Two qubits with XX coupling, and two modes with transverse coupling

With Pauli matrices X, Y, Z and untruncated oscillators a and b, in units of a's quantum,
H = Z₁ + Z₂ − 0.5X₁X₂ + a†a + 0.5b†b + 0.3(X₁ − X₂)(a + a†) + 0.4(X₁ + X₂)(b + b†).
Bound the ground energy E from below, by sums of squares and by constraints on the ground state's moments.

Bounds are rounded outwards (lower ones down, upper ones up). Gaps and percentages come from the printed numbers, unless stated otherwise.

H is real and commutes with Z₁Z₂(−1)^(a†a + b†b) and the relabelling (2 → 1, 1 → 2, a → −a). A Ritz state with up to 16 quanta gives E ≤ −2.43725549, which is S ≈ 0.376 below the uncoupled level at −2.0616. Dropping the squares A†A with A = 0.3(X₁ − X₂) + a and 0.5A†A with A = 0.8(X₁ + X₂) + b leaves −0.82 + Z₁ + Z₂ − 0.96X₁X₂, so E ≥ −3.0385, a gap of 1.6 S.

Any other squares A†A may be dropped too, if what remains acts on the qubits alone. Letting A combine a, a†, b, b† and qubit operators of the same symmetry gives −2.5252, closing 85% of that gap. Further terms in A, the best pair first, with the runners-up in brackets:
X₁X₂b and X₁X₂b†: −2.4630, 96% closed (in their place, the pair with Z₁Z₂b would reach about −2.4780 and that with Y₁Y₂b −2.4853).
Y₁Y₂a and Y₁Y₂a†: −2.4584, 96% closed (in their place, the pair with Z₁Z₂a would reach about −2.4585 and that with X₁X₂a −2.4586).

Pruned and rounded, such a certificate is H = R + Σ Qᵢⱼvᵢ†vⱼ, with Q positive semidefinite and given by its lower triangle:
v = (X₁ − X₂, i(Y₁ − Y₂), a, a†),
Q = [0.447; −0.268, 0.168; 0.213, −0.056, 0.98; 0.087, −0.056, 0, 0.02].
v = (X₁ + X₂, i(Y₁ + Y₂), b, b†, X₁X₂b, X₁X₂b†),
Q = [0.322; −0.232, 0.168; 0.2, −0.144, 0.125; 0.2, −0.144, 0.124, 0.125; 0.2, −0.144, 0.124, 0.124, 0.125; −0.2, 0.144, −0.124, −0.124, −0.124, 0.125].
Expanding reproduces H's terms with oscillators, here up to adjoints and relabelling:
X₁a: 0.213 + 0.087 = 0.3
X₁b: 0.2 + 0.2 + 0.2 − 0.2 = 0.4
a†a: 0.98 + 0.02 = 1
b†b: 0.125 + 0.125 + 0.125 + 0.125 = 0.5
iY₁a: 0.056 − 0.056 = 0
iY₁b: 0.144 − 0.144 = 0
X₁Z₂b: 0.144 − 0.144 = 0
b²: 0.124 − 0.124 = 0
X₁X₂b²: −0.124 + 0.124 = 0
X₁X₂b†b: 2·0.124 − 2·0.124 = 0
What remains is R = −2.48 − 0.002X₁X₂, whose lowest eigenvalue gives E ≥ −2.482. This short version closes 93% of the first gap.

Allowing every A that is linear in the oscillators is the same as minimizing ⟨H⟩ over moments of degree 2 with all ⟨A†A⟩ ≥ 0, and gives −2.4522. An eigenstate also has ⟨[H, O]⟩ = 0, which that optimum violates. Of the most violated cases, these four gain most, with shares from unrounded bounds:
[H, X₁Z₂b] = −0.4Z₂ − 0.4iX₁Y₂ + iY₂b − 0.5X₁Z₂b + 2iY₁Z₂b + 0.6i(X₁Y₂ab + X₁Y₂a†b) − 0.8i(X₁Y₂b² + X₁Y₂b†b) has the mean −0.18. Imposed alone, it closes 37% of what is left.
[H, X₁X₂b²] = −0.8(X₁b + X₂b) − X₁X₂b² + 2i(X₁Y₂b² + Y₁X₂b²) has the mean 0.47. Imposed alone, it closes 23% of what is left.
[H, iY₁b] = −0.4Z₁ − 0.4iY₁X₂ + 2X₁b − 0.5iY₁b + Z₁X₂b − 0.6(Z₁ab + Z₁a†b) − 0.8(Z₁b² + Z₁b†b) has the mean 0.18. Imposed alone, it closes 13% of what is left.
[H, X₁b] = −0.4 − 0.4X₁X₂ − 0.5X₁b + 2iY₁b has the mean −0.0066. Imposed alone, it closes under 1% of what is left.
A ground state has ⟨O†[H, O]⟩ ≥ 0 as well, since O cannot lower its energy. The cases that limit the fourth moments are
O = a²: ⟨0.6(X₁a†²a − X₂a†²a) + 2a†²a²⟩ ≤ 0.
O = ab: ⟨0.4(X₁a†b†a + X₂a†b†a) + 0.3(X₁a†b†b − X₂a†b†b) + 1.5a†b†ab⟩ ≤ 0.
O = b²: ⟨0.8(X₁b†²b + X₂b†²b) + b†²b²⟩ ≤ 0.

In the table O runs over the products whose commutator fits the degree, and ⟨Oᵢ†[H, Oⱼ]⟩ is a positive matrix.
constraints | moments | lower bound | gap/S | time
degree 2: squares | 38 | −2.4522 | 0.040 | 20 ms
and [H, O] | 38 | −2.4388 | 0.0041 | 20 ms
and O†[H, O] | 38 | −2.4388 | 0.0041 | 50 ms
degree 4: squares alone | 157 | −2.4522 | 0.040 | 0.1 s
and O†[H, O] for O = a², ab, b² | 157 | −2.4412 | 0.010 | 0.1 s
and [H, O] | 157 | −2.43771 | 0.0012 | 0.1 s
and O†[H, O] | 157 | −2.43725594 | 1.2e-6 | 0.9 s
Squares of degree 4 alone gain nothing, as their quartic terms cannot cancel. The solver's residuals are bounded with the ground state's ‖aᵏψ‖ ≤ 0.6ᵏ and ‖bᵏψ‖ ≤ 1.6ᵏ, which follow from taking those powers for O. Maximizing ⟨H⟩ under the last row's constraints gives E ≤ −2.437199 with no trial state.

With ⟨H⟩ held below the Ritz bound, the sixth row encloses these moments of the equal mixture of ground states:
moment | first row's optimum (uncertified) | proved
⟨Z₁⟩ | −0.665 | [−0.70, −0.68]
⟨X₁X₂⟩ | 0.594 | [0.54, 0.56]
⟨X₁a⟩ | −0.030 | [−0.036, −0.034]
⟨X₁b⟩ | −0.880 | [−0.81, −0.77]
⟨a²⟩ | 0.018 | [0.0207, 0.0216]
⟨a†a⟩ | 0.005 | [0.0056, 0.0064]
⟨b†b⟩ | 1.229 | [1.00, 1.08]